Choosing moments to bound the energy of a nine-site piece of the triangular lattice in the attractive Hubbard model

The sites, with one orbital each, lie on a triangular grid:

   1   2   3
 4   5       6
   7   8   9

The 13 nearest-neighbour bonds are 1–2–3, 4–5, 7–8–9, 1–4, 1–5, 2–5, 3–6, 4–7, 5–7, 5–8 and 6–9. The Hamiltonian is H = −t Σ hᵢⱼ + U Σ nᵢ↑nᵢ↓, where hᵢⱼ = Σσ (c†ᵢσ cⱼσ + h.c.) hops along a bond. Here t = −1 and U = −4, so energies are in units of |t|.

E₀ is the lowest energy of this finite lattice model with eight electrons. Which of 11 families of constraints raise a lower bound on it most?

Bounds are rounded outwards (lower ones down, upper ones up). Unless stated otherwise, gaps and percentages come from the printed numbers.

The one-electron levels are −2.153, −1.555, −1.414, −1.259, 0, 0.091, 1.414, 1.580 and 3.295, so eight free electrons close a shell below a gap of 1.259, at a total of −12.76. With the interaction, the best determinant found gives E₀ ≤ −20.994, and a Lanczos vector of spin 0 over 15,876 determinants gives E₀ ≤ −22.335. Their difference, 1.341, serves as the correlation energy.

A ground state makes the matrix ⟨A†B⟩ positive semidefinite for A, B in any list of operators, and has ⟨A†(Σnᵢ − 8)⟩ = 0, so the least ⟨H⟩ under these conditions is a lower bound. The first list has 1, cᵢσ, nᵢ, nᵢ↑nᵢ↓, cᵢ↑cᵢ↓, the spins Sᵢ and their adjoints. Averaging over spin rotations and the symmetry (1↔7, 2↔8, 3↔9) leaves 156 unknown moments, and the bound is −28.762, which up to rounding is the free value plus U for four pairs. No state has the optimal moments found. They make site 5 empty, single and double with probabilities p₀ = 0.347, p₁ = 0.000 and p₂ = 0.653, for which Cauchy–Schwarz limits √(⟨h₁₅⟩² + ⟨h₂₅⟩² + ⟨h₄₅⟩² + ⟨h₅₇⟩² + ⟨h₅₈⟩²) to √(8p₁)(√p₀ + √p₂) = 0.00, yet they have √(0.829² + 0.935² + 0.563² + 0.829² + 0.935²) = 1.85.

At site 1 the equations of motion are
  [c₁↑, H] = c₂↑ + c₄↑ + c₅↑ − 4n₁↓c₁↑,
  [n₁↓c₁↑, H] = −4n₁↓c₁↑ + (n₁↓c₂↑ − S⁻₁c₂↓ + c†₂↓c₁↑c₁↓) + (n₁↓c₄↑ − S⁻₁c₄↓ + c†₄↓c₁↑c₁↓) + (n₁↓c₅↑ − S⁻₁c₅↓ + c†₅↓c₁↑c₁↓).
They suggest some of these 11 candidates, each taken together with adjoints, spin-rotated images and i ↔ j:
- Hubbard operators: nᵢ↓cᵢ↑ on the 9 sites
- hops: Σσ c†ᵢσ cⱼσ on the 13 bonds
- singlet pairs: cᵢ↑cⱼ↓ − cᵢ↓cⱼ↑ on the 13 bonds
- spin-dressed electrons: Sᶻᵢcⱼ↑ + S⁻ᵢcⱼ↓ on the 13 bonds
- pair-dressed holes: c†ⱼ↓cᵢ↑cᵢ↓ on the 13 bonds
- exchange operators: Sᵢ·Sⱼ on the 13 bonds
- assisted hops: Σσ (nᵢ,−σ − ½)c†ᵢσ cⱼσ on the 13 bonds
- distant spin dressings: Sᶻᵢcₖ↑ + S⁻ᵢcₖ↓ on the 13 pairs i, k two bonds apart
- distant pair dressings: c†ₖ↓cᵢ↑cᵢ↓ on the 13 pairs i, k two bonds apart
- two-site density matrices: ρ ⪰ 0 on the 13 bonds
- three-site density matrices: ρ ⪰ 0 on the 20 connected triples

Each round tries every candidate left. The table gives the share of the remaining gap that it closes, and the best is kept. A row ends when its family is kept. We stop after six rounds. Figures for sets whose bounds aren't printed use unrounded values.

candidate | round 1 | round 2 | round 3 | round 4 | round 5 | round 6
Hubbard operators | 86%
hops | 48% | 0% | 0% | 4% | 3% | 4%
singlet pairs | 0% | 0% | 0% | 1% | 2% | 1%
spin-dressed electrons | 53% | 25%
pair-dressed holes | 0% | 16% | 23% | 33%
exchange operators | 0% | 0% | 0% | <0.1% | <0.1% | 0.1%
assisted hops | 49% | <0.1% | <0.1% | 3% | 1% | 1%
distant spin dressings | 13% | 9% | 8% | 7% | 12% | 11%
distant pair dressings | 0% | 6% | 5% | 15% | 15%
two-site density matrices | 34% | 0% | 0.1% | 0% | 0% | 0%
three-site density matrices | 71% | 17% | 24%

round | added | moments | largest block | seconds for the kept set | E₀ ≥ | gap/correlation energy
1 | Hubbard operators | 216 | 12 | 0.1 | −23.265 | 69%
2 | spin-dressed electrons | 538 | 26 | 0.3 | −23.033 | 52%
3 | three-site density matrices | 1126 | 26 | 1.2 | −22.867 | 40%
4 | pair-dressed holes | 1517 | 40 | 3.0 | −22.693 | 27%
5 | distant pair dressings | 2224 | 53 | 7.1 | −22.640 | 23%
6 | distant spin dressings | 2953 | 66 | 12 | −22.606 | 20%

The pair-dressed holes work together with the Hubbard operators: they raise the bound by under 0.001 in round 1, but by 0.148 in round 2. Once the Hubbard operators are in, the gain from three-site density matrices falls from 4.548 to 0.157. Leaving one family out of the final set multiplies its gap by 3.0 (Hubbard operators), 1.45 (spin-dressed electrons), 1.33 (three-site density matrices), 1.48 (pair-dressed holes), 1.17 (distant pair dressings) and 1.13 (distant spin dressings).

Here are some uncertified moments of the optima found, beside the symmetry-averaged trial state's. Spin correlations are left out where the energy needn't fix them yet.

moment | round 1 | round 2 | round 6 | trial state
⟨n₁⟩ | 0.948 | 0.923 | 0.956 | 0.963
⟨n₂⟩ | 0.858 | 0.858 | 0.846 | 0.839
⟨n₃⟩ | 0.721 | 0.750 | 0.708 | 0.659
⟨n₄⟩ | 0.865 | 0.827 | 0.805 | 0.746
⟨n₅⟩ | 1.295 | 1.252 | 1.356 | 1.425
⟨n₆⟩ | 0.786 | 0.860 | 0.821 | 0.906
⟨n₁↑n₁↓⟩ | 0.384 | 0.371 | 0.371 | 0.361
⟨n₂↑n₂↓⟩ | 0.330 | 0.327 | 0.308 | 0.297
⟨n₃↑n₃↓⟩ | 0.277 | 0.288 | 0.262 | 0.234
⟨n₄↑n₄↓⟩ | 0.351 | 0.330 | 0.304 | 0.264
⟨n₅↑n₅↓⟩ | 0.530 | 0.510 | 0.548 | 0.574
⟨n₆↑n₆↓⟩ | 0.303 | 0.340 | 0.316 | 0.350
⟨h₁₂⟩ | −0.841 | −0.802 | −0.840 | −0.890
⟨h₁₄⟩ | −0.813 | −0.808 | −0.799 | −0.796
⟨h₁₅⟩ | −0.723 | −0.683 | −0.709 | −0.715
⟨h₂₃⟩ | −0.909 | −0.918 | −0.879 | −0.815
⟨h₂₅⟩ | −0.743 | −0.746 | −0.756 | −0.750
⟨h₃₆⟩ | −0.971 | −0.981 | −0.943 | −0.980
⟨h₄₅⟩ | −0.603 | −0.545 | −0.559 | −0.558
⟨S₁·S₂⟩ | – | −0.040 | −0.052 | −0.058
⟨S₁·S₄⟩ | – | −0.037 | −0.046 | −0.048
⟨S₁·S₅⟩ | – | −0.033 | −0.038 | −0.041
⟨S₂·S₃⟩ | – | −0.048 | −0.055 | −0.050
⟨S₂·S₅⟩ | – | −0.035 | −0.041 | −0.043
⟨S₃·S₆⟩ | – | −0.058 | −0.063 | −0.066

With the multipliers checked in interval arithmetic, the families kept give −22.606 ≤ E₀ ≤ −22.335. For other values of U, here is the bracket with the first list and Hubbard operators, and the share of it that one more family closes.

U | −8 | −2 | 1 | 2 | 4 | 8 | 16
E₀ ≤ | −35.718 | −16.966 | −11.054 | −9.600 | −7.450 | −5.429 | −4.221
E₀ ≥ | −36.889 | −17.353 | −11.176 | −10.039 | −8.637 | −7.295 | −6.314
hops | 0% | 0% | 0% | 0% | 0% | 0% | 0%
singlet pairs | 0% | 0% | 0% | 0% | 0% | 0% | 0%
spin-dressed electrons | 16% | 37% | 60% | 61% | 58% | 57% | 61%
pair-dressed holes | 22% | 13% | 8% | 5% | 2% | 1% | 1%
exchange operators | 0% | 0% | 0% | 0% | 0% | 0% | 0%
assisted hops | 6% | 0% | 0% | 0% | 1% | 17% | 43%
distant spin dressings | 3% | 18% | 35% | 34% | 26% | 21% | 18%
distant pair dressings | 4% | 7% | 6% | 5% | 3% | 2% | 2%
two-site density matrices | 1% | 0% | 0% | 0.2% | 5% | 22% | 46%
three-site density matrices | 30% | 9% | 10% | 18% | 30% | 44% | 62%